Frustrating spins 1/2 on a centred triangle

All 4 sites have spin s = 1/2. H = Σ J Sᵢ·Sⱼ over 6 bonds:
J = 2 on 2–3, 2–4
J = 1 on 1–3, 1–4
J = x on 1–2, 3–4
As x rises from 0, bound the first point x* at which the ground state's total spin changes.

Bounds are rounded outwards (lower ones down, upper ones up), and the intercepts and slopes of the states' lines are rounded up.

Write H = A + xB. For x ≤ 0, Lieb–Mattis applies to the sublattices {1,2} and {3,4}, of spins 2×1/2 = 1 and 2×1/2 = 1, so S = 0. Let E be the lowest energy with S = 0, and F that of the other 2 sectors. Certified diagonalization (<0.1 s) gives, at x = 0:
S | multiplets | energy ≥ | slope ⟨B⟩ ≤
0 | 2 | −3.001 | 0.501
1 | 3 | −1.781 | 0.364
2 | 1 | 1.499 | 0.501

Split B into solvable pieces:
  S₁·S₂ ≥ −(1/2)×(1/2 + 1) = −0.75
  S₃·S₄ ≥ −(1/2)×(1/2 + 1) = −0.75
So B ≥ −0.75 − 0.75 = −1.5. By Weyl, F ≥ −1.781 − 1.5x while E's state at x = 0 gives E ≤ −2.999 + 0.501x, so x* ≥ 1.218/2.001 ≥ 0.608.

E and F are concave, so they lie above their chords and below their states' lines ⟨A⟩ + x⟨B⟩. The spin holds while one of E's lines is under F's chords, and has changed once one of F's lines is under E's chords.
x = 2: E ≥ −3.001 with line 0.001 − 1.499x, and F ≥ −1.501 (S = 1) with line −1.166 − 0.166x.
  [0, 2] is safe: at worst, where two of E's lines meet at 3/2, −2.247 < −1.571.

So S = 0 for every x up to 2, and x* is larger, if it exists. Classical spins start to cant near 1.33. Further diagonalization finds a ground state with S = 0 at x = 3, 5 and 10.